Sharing out the kinetic energy in H₁₁¹⁰⁺ as a capped pentagonal antiprism

Nuclei 1–5 (charge 1) are at height z = 0.4, 0.68 from the z axis, at azimuths 0°, 72°, …, 288°; nuclei 6–10 (charge 1) are at height z = −0.4, 0.68 from the z axis, at azimuths 36°, 108°, …, 324°; nucleus 11 (charge 1) is at (0,0,0.88). They are held fixed. An electron in ℝ³, at distances r₁, …, r₁₁ from them, has H = −½Δ − 1/r₁ − … − 1/r₁₁ in atomic units. How well do fragments of fewer than 11 nuclei bound its ground energy E from below?

Bounds are rounded outwards (lower ones down, upper ones up). Gaps, and the percentages of them closed, come from the printed bounds.

The point group C₅v makes the sites within {1–5} and {6–10} equivalent. The distances are
site | to 1–5 | to 6–10 | to 11
1 | 0.799 (×2), 1.29 (×2) | 0.904 (×2), 1.36 (×2), 1.58 | 0.832
6 | 0.904 (×2), 1.36 (×2), 1.58 | 0.799 (×2), 1.29 (×2) | 1.45
11 | 0.832 (×5) | 1.45 (×5) | –

If H is an average of Hamiltonians with charges on fewer sites, E is at least the average of their ground energies, since H's ground state is a trial state for each of these fragments. If each fragment's weight is shared among its images under C₅v, it's enough to match the total charges 5 on {1–5}, 5 on {6–10} and 1 on {11}. Single atoms do best with charge 11 each and the weights 5/11, 5/11 and 1/11, which gives E ≥ −60.5. For more sites, a search with linear programs picks weights, and charges in steps of 0.5. Beyond pairs it skips some sets of sites, favouring the most spread out. Pairs are certified in spheroidal coordinates, larger fragments by Birman–Schwinger.

With nearest-neighbour pairs:
−½Δ − 5.5/r₁ − 5.5/r₂ (sites 0.799 apart) ≥ −23.11, weight 4/11
−½Δ − 5.5/r₁ − 5.5/r₁₁ (sites 0.832 apart) ≥ −22.71, weight 2/11
−½Δ − 5.5/r₆ − 5.5/r₇ (sites 0.799 apart) ≥ −23.11, weight 5/11
The charges add up: (4/11)(11) + (2/11)(5.5) = 5 on {1–5}; (5/11)(11) = 5 on {6–10}; (2/11)(5.5) = 1 on {11}. So E ≥ −(4/11)(23.11) − (2/11)(22.71) − (5/11)(23.11) ≥ −23.04.

With all pairs:
−½Δ − 5.5/r₁ − 5.5/r₃ (sites 1.29 apart) ≥ −19.54, weight 1/11
−½Δ − 5.5/r₁ − 5.5/r₈ (sites 1.58 apart) ≥ −18.66, weight 8/11
−½Δ − 5.5/r₆ − 5.5/r₁₁ (sites 1.45 apart) ≥ −19.00, weight 2/11
The charges add up: (1/11)(11) + (8/11)(5.5) = 5 on {1–5}; (8/11)(5.5) + (2/11)(5.5) = 5 on {6–10}; (2/11)(5.5) = 1 on {11}. So E ≥ −(1/11)(19.54) − (8/11)(18.66) − (2/11)(19.00) ≥ −18.81.

With triples:
−½Δ − 3.5/r₁ − 3.5/r₃ − 3.5/r₉ (sites 1.29, 1.36, 1.36 apart) ≥ −12.20, weight 8/21
−½Δ − 4/r₁ − 4/r₃ − 4/r₉ ≥ −14.73, weight 1/4
−½Δ − 4/r₁ − 4/r₇ − 4/r₉ (sites 1.36, 1.36, 1.29 apart) ≥ −14.73, weight 1/12
−½Δ − 3.5/r₆ − 3.5/r₈ − 3.5/r₁₁ (sites 1.29, 1.45, 1.45 apart) ≥ −11.93, weight 2/7
The charges add up: (8/21)(7) + (1/4)(8) + (1/12)(4) = 5 on {1–5}; (8/21)(3.5) + (1/4)(4) + (1/12)(8) + (2/7)(7) = 5 on {6–10}; (2/7)(3.5) = 1 on {11}. So E ≥ −(8/21)(12.20) − (1/4)(14.73) − (1/12)(14.73) − (2/7)(11.93) ≥ −12.97.

With quadruples:
−½Δ − 3/r₁ − 3/r₃ − 1/r₆ − 3/r₉ (sites 1.29, 0.904, 1.36, 1.36, 1.36, 1.29 apart) ≥ −10.90, weight 5/12
−½Δ − 3/r₁ − 3.5/r₃ − 2.5/r₆ − 3/r₉ ≥ −13.42, weight 1/6
−½Δ − 3.5/r₁ − 3.5/r₃ − 1.5/r₆ − 3.5/r₉ ≥ −13.78, weight 1/12
−½Δ − 2.5/r₁ − 3/r₇ − 3/r₉ − 3/r₁₁ (sites 1.36, 1.36, 0.832, 1.29, 1.45, 1.45 apart) ≥ −12.60, weight 1/3
The charges add up: (5/12)(6) + (1/6)(6.5) + (1/12)(7) + (1/3)(2.5) = 5 on {1–5}; (5/12)(4) + (1/6)(5.5) + (1/12)(5) + (1/3)(6) = 5 on {6–10}; (1/3)(3) = 1 on {11}. So E ≥ −(5/12)(10.90) − (1/6)(13.42) − (1/12)(13.78) − (1/3)(12.60) ≥ −12.13.

All 11 nuclei together, with 14 Sturmian shells each, give −11.0239 ≤ E ≤ −11.0212 in 2.9 s. Gaps are measured from −11.0212.
fragments | site sets tried | lower | gap/(−E) | previous gap closed | added time
atoms | 3 | −60.5 | 449% | – | –
nearest-neighbour pairs | 3 | −23.04 | 109% | 76% | 0.1 s
all pairs | 9 | −18.81 | 71% | 35% | 0.5 s
triples | 8 | −12.97 | 18% | 75% | 30 s
quadruples | 6 | −12.13 | 10% | 43% | 26 s

By weight, the chosen pairs are 1.53 apart, against 1.14 over all 55 pairs. Searching again without one pair and its equivalents takes −18.81 to −19.48 for {6,11}, −19.26 for {1,8} and −19.06 for {1,3}. The pair bound lets each fragment choose its own state, with these uncertified moments:
state | ⟨−½Δ⟩ | ⟨1/r⟩ at 1–5 | ⟨1/r⟩ at 6–10 | ⟨1/r⟩ at 11
{1,3}, charges 5.5, 5.5 | 14.4 | 3.09 | – | –
{1,8}, charges 5.5, 5.5 | 14.9 | 3.05 | 3.05 | –
{6,11}, charges 5.5, 5.5 | 14.7 | – | 3.06 | 3.06
all 11 | 2.0 | 1.26 | 1.10 | 1.25
On average they pay 14.8 of kinetic energy for 33.6 of attraction, where the real state pays 2.0 for 13.0.

The nuclei repel by at least 51.28, so the −23.04 from nearest-neighbour pairs, unlike the atoms' bound, puts this geometry above −0.5, the energy of hydrogen and 10 distant bare nuclei.